Weighted clusters for the spin-1/2 Heisenberg model on a six-coordinated tetragonal net, J = (1, 1, 1)

Spins 1/2 sit on an infinite six-coordinated tetragonal net. Its 3D cell has four sites (A1 to A4), and A4(0,0,1) is A4 shifted by (0,0,1) cells. Each cell's twelve bonds form three symmetry classes:
class 1, J₁ = 1: A1–A4, A1–A4(0,0,1), A2–A3, A2–A3(0,0,1) (making chains)
class 2, J₂ = 1: A1–A1(0,0,1), A2–A2(0,0,1), A3–A3(0,0,1), A4–A4(0,0,1) (making chains)
class 3, J₃ = 1: A1–A2, A1–A3(0,−1,−1), A2–A4(1,0,1), A3–A4(1,1,0) (making chains)
H = Σ J Sᵢ·Sⱼ counts each bond once, with ħ = 1. Bound the ground-state energy per site, e.

Bounds are rounded outwards (lower ones down, upper ones up). Unless stated otherwise, gaps and percentages come from the printed numbers.

Let c₁, c₂, c₃ be the means of ⟨S·S⟩ over each class. Then e = c₁ + c₂ + c₃. Adding angular momenta shows 2c₁ + 2c₂ + 2c₃ ≥ −2 on a six-arm star (A1, A2, A4, A1(0,0,1), A1(0,0,−1), A4(0,0,1), A3(0,−1,−1)). Multiplying by 0.5 gives e ≥ −1.0000.

Any state bounds e from above. These repeat a unit along the given cell vectors, perhaps with commuting or disjoint gates on top, so that interval arithmetic can evaluate them on the infinite lattice.
optimized unit | repeated by | e ≤
eight unentangled spins | (1,0,0) (0,1,0) (0,0,2) | −0.5 + 10⁻⁶
eight spins with 24 commuting gates exp(−iθSᶻSᶻ), one a bond, in local axes | (1,0,0) (0,1,0) (0,0,2) | −0.6559
one 16-site cluster | (1,0,1) (1,0,−3) (0,1,2) | −0.6026
one 16-site cluster joined by four 4-site gates | (1,0,0) (0,1,2) (0,1,−2) | −0.6587

For Anderson's cluster bound, spread one cell's total couplings, 4 for c₁, 4 for c₂ and 4 for c₃, over the matching terms in a cluster, to make an operator W. Averaged over its symmetry copies, ⟨W⟩ = 4e in the ground state, so e ≥ λ/4 for its lowest eigenvalue λ. The weights can be tuned, and other terms added with weights that cancel over equivalent places, since neither changes that average. These are six of 49 clusters tried with tuned weights, each the best trade-off of bound and simplicity in its size range, except IV, picked as a weaker contrast:
I, A1 with its six neighbours: A1, A4, A4(0,0,1), A1(0,0,1), A1(0,0,−1), A2, A3(0,−1,−1)
II, A1 with its six neighbours and two further sites: A1, A4, A4(0,0,1), A1(0,0,1), A1(0,0,−1), A2, A3(0,−1,−1), A4(1,0,1), A4(1,0,−1)
III, a triangle with eight of its ten neighbours: A1, A4, A1(0,0,−1), A4(0,0,1), A4(0,0,−1), A1(0,0,1), A1(0,0,−2), A2(0,0,−1), A3(0,−1,−1), A2, A3(0,−1,−2)
IV, a hexagon with six of its 18 neighbours: A1, A2, A2(0,0,−1), A4(1,0,0), A3(0,−1,0), A3(0,−1,−1), A3, A2(0,−1,−1), A1(0,0,1), A1(0,0,−1), A4(1,0,1), A4(1,0,−1)
V, a triangle with eight of its ten neighbours and two further sites: A1, A4, A1(0,0,−1), A4(0,0,1), A4(0,0,−1), A1(0,0,1), A1(0,0,−2), A2(0,0,−1), A3(0,−1,−1), A2, A3(0,−1,−2), A4(1,0,0), A4(1,0,−1)
VI, a triangle with eight of its ten neighbours and three further sites: A1, A4, A1(0,0,−1), A4(0,0,1), A4(0,0,−1), A1(0,0,1), A1(0,0,−2), A2(0,0,−1), A3(0,−1,−1), A2, A3(0,−1,−2), A4(1,0,0), A4(1,0,−1), A1(1,0,−1)

The table has certified lower bounds on e, with the number of free weights in brackets. The gap is from a row's best bound to the best trial state's energy, relative to that energy's magnitude, 0.6587.
cluster | sites | bonds by class | equal weights | tuned weights | added pair terms | added four-site terms | gap | seconds
I | 7 | 4+3+2 | −0.9310 | −0.7984 (2) | none free | none free | 21% | <0.1
II | 9 | 4+3+4 | −1.0373 | −0.7981 (3) | −0.7905 (5) | none free | 20% | 0.1
III | 11 | 6+7+4 | −0.9585 | −0.7912 (6) | −0.7884 (12) | −0.7829 (72) | 19% | 7
IV | 12 | 4+6+8 | −0.9216 | −0.8489 (2) | −0.8395 (6) | −0.8337 (54) | 27% | 3
V | 13 | 6+8+6 | −0.9464 | −0.7856 (8) | −0.7676 (22) | not run | 17% | 3
VI | 14 | 8+8+6 | −0.9057 | −0.7851 (9) | −0.7647 (27) | not run | 16% | 6
On VI, tuned weights close 49% of the gap from −0.9057 and added pair terms 8.3%. The 11 sites of III beat the 12 of IV by 0.0508.

Number the sites of V from 1 to 13. Each row's terms share its weight evenly.
for | terms | equal weight | mean in a ground state of that W | tuned weight
c₁ | 1–2, 2–3 | 4/3 | −0.124 | 2.07
c₁ | 1–4, 3–5 | 4/3 | −0.016 | 1.26
c₁ | 4–6, 5–7 | 4/3 | −0.617 | 0.67
c₂ | 1–3 | 0.5 | −0.218 | 1.87
c₂ | 1–6, 3–7 | 1 | −0.047 | 1.87
c₂ | 2–4, 2–5 | 1 | −0.310 | 0.14
c₂ | 8–10, 9–11 | 1 | −0.345 | 0.13
c₂ | 12–13 | 0.5 | −0.440 | −0.01
c₃ | 1–9, 3–8 | 4/3 | −0.323 | 1.97
c₃ | 1–10, 3–11 | 4/3 | −0.512 | 1.86
c₃ | 8–12, 9–13 | 4/3 | −0.473 | 0.17
Equal weights let c₁ be −0.617 on 4–6 but −0.016 on the equivalent 1–4. Tuning gives these two terms the weights 0.34 and 0.63, and both means become −0.107 in a mixture of the tuned W's lowest states. For total Sᶻ = 1/2, 3/2, 5/2, 7/2, 9/2, W's lowest levels are −3.1424, −3.1206, −3.0619, −2.9699, −2.7973, and no other sector goes below the least of them. With these rounded weights, interval Cholesky factorization proves W ≥ −3.1425, so e ≥ −0.7857. The table's −0.7856 comes from a separate certificate, with the weights tuned to seven decimals.

That optimum still tells apart operators that the lattice makes equivalent. Added terms equalize the sets (a), (b) and (c) in turn, each the best of up to four tried, using four of the 14 further free weights.
set | added terms | mean just before its turn | weight
(a) | S·S on 1–13, 3–12 | 0.209 | −1.26
(a) | S·S on 6–12, 7–13 | 0.119 | 0.23
(a) | S·S on 8–11, 9–10 | 0.246 | 1.03
(b) | S·S on 2–12, 2–13 | 0.014 | −0.3
(b) | S·S on 4–12, 5–13 | 0.065 | 0.3
(c) | S·S on 1–12, 3–13 | −0.190 | 0.04
(c) | S·S on 8–9 | −0.264 | −0.04
The eleven earlier weights are now 2.22, 1.28, 0.5, 1.99, 1.8, 0.13, −0.03, 0.11, 1.98, 1.99, 0.03. With this rounding, W ≥ −3.0834, so e ≥ −0.7709, a gain of 0.0148. With unrounded weights, the three steps bring 79%, 18% and 3% of the gain. The table's −0.7676 comes from a separate certificate, with all 22 free weights tuned to seven decimals.

The best lower bound is the table's entry for VI with added pair terms, whose certificate isn't printed. So −0.7647 ≤ e ≤ −0.6587, which is 0.1587 to 0.2647 below the unentangled state's −0.5. Diagonalizing 20 sites with periods (1,0,0) (0,1,3) (0,1,−2) gives an uncertified −0.7168.
uncertified mean | optimum of cluster VI | best trial state | difference × coefficient in e
c₁ | −0.0855 | −0.0430 | 0.0425
c₂ | −0.3199 | −0.3040 | 0.0159
c₃ | −0.3593 | −0.3118 | 0.0475
The last column adds up to 0.1059, which differs from cluster VI's gap of 0.1060 owing to rounding.

Retuning cluster V, without added terms, at other values of J₃ gives these bounds, beside its uncertified means:
J₃ | e ≥ | c₁ | c₂ | c₃
0.25 | −0.5576 | −0.09 | −0.41 | −0.21
0.5 | −0.6196 | −0.10 | −0.38 | −0.28
0.75 | −0.6968 | −0.10 | −0.34 | −0.33
1.25 | −0.8827 | −0.11 | −0.27 | −0.40
1.5 | −0.9851 | −0.11 | −0.24 | −0.42
2 | −1.2003 | −0.11 | −0.21 | −0.44
Used as a trial state at another J₃, the original ground state has energy e + (c₃)(J₃ − 1), which can't be below that row's bound. Since e ≤ −0.6587, J₃ = 2 gives c₃ ≥ (−1.2003 + 0.6587)/1 ≥ −0.542 and J₃ = 0.25 gives c₃ ≤ (−0.5576 + 0.6587)/(−0.75) ≤ −0.134.